Three different atoms in a one-dimensional trap

Atoms A, B and C of masses 6, 2 and 3 move on a continuous line, each in a harmonic trap with ħ = ω = 1. Pairs repel by gδ(x − x′), with g(AB) = 0.5, g(AC) = 1 and g(BC) = 5. E is the lowest level of even parity of the internal motion, without the centre of mass's ½.

Bounds are rounded outwards (lower ones down, upper ones up). Gaps come from the printed numbers.

In mass-scaled coordinates this is a plane oscillator, where a pair of reduced mass μ makes a δ line of strength γ = g√μ: 0.5√(3/2) = 0.61237 for AB, 1√2 = 1.4142 for AC and 5√(6/5) = 5.4772 for BC. Each ordering fills a wedge of angle φ, with cos²φ = (3/2) × 2/6² = 1/12 (73.22°) for BAC, cos²φ = (3/2) × (6/5)/2² = 9/20 (47.87°) for ABC and cos²φ = 2 × (6/5)/3² = 4/15 (58.91°) for ACB. Free levels are 1, 3, 3, 3, 5, 5, 5, 5, …, and hard cores on all three pairs give 1 + 180°/73.22° in BAC, so 1 ≤ E ≤ 3.459.

In the free state with (0, 0) quanta along and across AB, √π V = 0.61237 + 1.4142 + 5.4772 ≈ 7.504, so first order estimates 1 + 7.504/√π = 5.234, beyond even the hard-core value.

Weinstein weakens each line by letting it act on only n Hermite modes. With G their free resolvent, each negative eigenvalue of 1/γ + G(ε) is a level lifted above ε. Take ε = 2.17 and the mode exp(−x²/2), which leaves 1.67 for the motion across. On one line G = Γ(−0.585)/2Γ(−0.085) = 0.1469. Between lines √π G = Σⱼ C(2j, j) 4⁻ʲ cos²ʲφ/(2j + 1 − ε):
AB and AC: −1/1.17 + (1/24)/0.83 + (1/384)/2.83 + (5/27648)/4.83 + 1.32×10⁻⁵/6.83 + …, so the whole series gives G = −0.4533
AB and BC: −1/1.17 + (9/40)/0.83 + (243/3200)/2.83 + (729/25600)/4.83 + 0.0112/6.83 + …, so G = −0.3094
AC and BC: −1/1.17 + (2/15)/0.83 + (2/75)/2.83 + (4/675)/4.83 + (14/10125)/6.83 + …, so G = −0.3854.
On AB, AC and BC, 1/γ + G = [[1.6330 + 0.1469, −0.4533, −0.3094], [−0.4533, 0.7071 + 0.1469, −0.3854], [−0.3094, −0.3854, 0.1826 + 0.1469]], with eigenvalues −0.011, 0.996 and 1.98. Of one free level under 2.17, none can stay, so E ≥ 2.17. At 2.22, [[1.824, −0.432, −0.280], [−0.432, 0.898, −0.360], [−0.280, −0.360, 0.373]] lifts zero of one, too few.

Rayleigh–Ritz with polynomials in each wedge's polar coordinates gives upper bounds. Gaps are relative to the shift from 1, about 1.40.
n | trial functions | lower | upper | gap | time
1 | 7 | 2.17 | 2.45 | 20% | 70 ms
2 | 19 | 2.381 | 2.406 | 1.8% | 80 ms
4 | 61 | 2.4006 | 2.4050 | 0.31% | 0.14 s
8 | 127 | 2.4038 | 2.4050 | 0.086% | 0.22 s
16 | 271 | 2.40463 | 2.40498 | 0.025% | 0.41 s
32 | 433 | 2.40486 | 2.40498 | 0.0086% | 0.93 s
So 2.40486 ≤ E ≤ 2.40498. Eight modes give 2.152 without AB (whose trial ⟨V⟩ is 0.186), 1.974 without AC (whose trial ⟨V⟩ is 0.219) and 1.751 without BC (whose trial ⟨V⟩ is 0.109).

The same methods enclose the other low levels of this symmetry.
level | free | bounds (lower at n = 8) | all cores hard
second | 3 | [3.497434, 3.497462] | 1 + 180°/58.91° ≈ 4.056 in ACB
third | 3 | [3.849505, 3.849564] | 1 + 180°/47.87° ≈ 4.760 in ABC
fourth | 3 | [4.2976, 4.3008] | 3 + 180°/73.22° ≈ 5.458 in BAC
fifth | 5 | [5.217687, 5.217688] | 1 + 360°/73.22° ≈ 5.917 in BAC
sixth | 5 | [5.467092, 5.467174] | 3 + 180°/58.91° ≈ 6.056 in ACB

Scaling all couplings:
g(AB), g(AC), g(BC) | lower at n = 16 | upper
0.05, 0.1, 0.5 | 1.354764 | 1.354777
0.25, 0.5, 2.5 | 2.04622 | 2.04645
1, 2, 10 | 2.75036 | 2.75070
5, 10, 50 | 3.283505 | 3.283594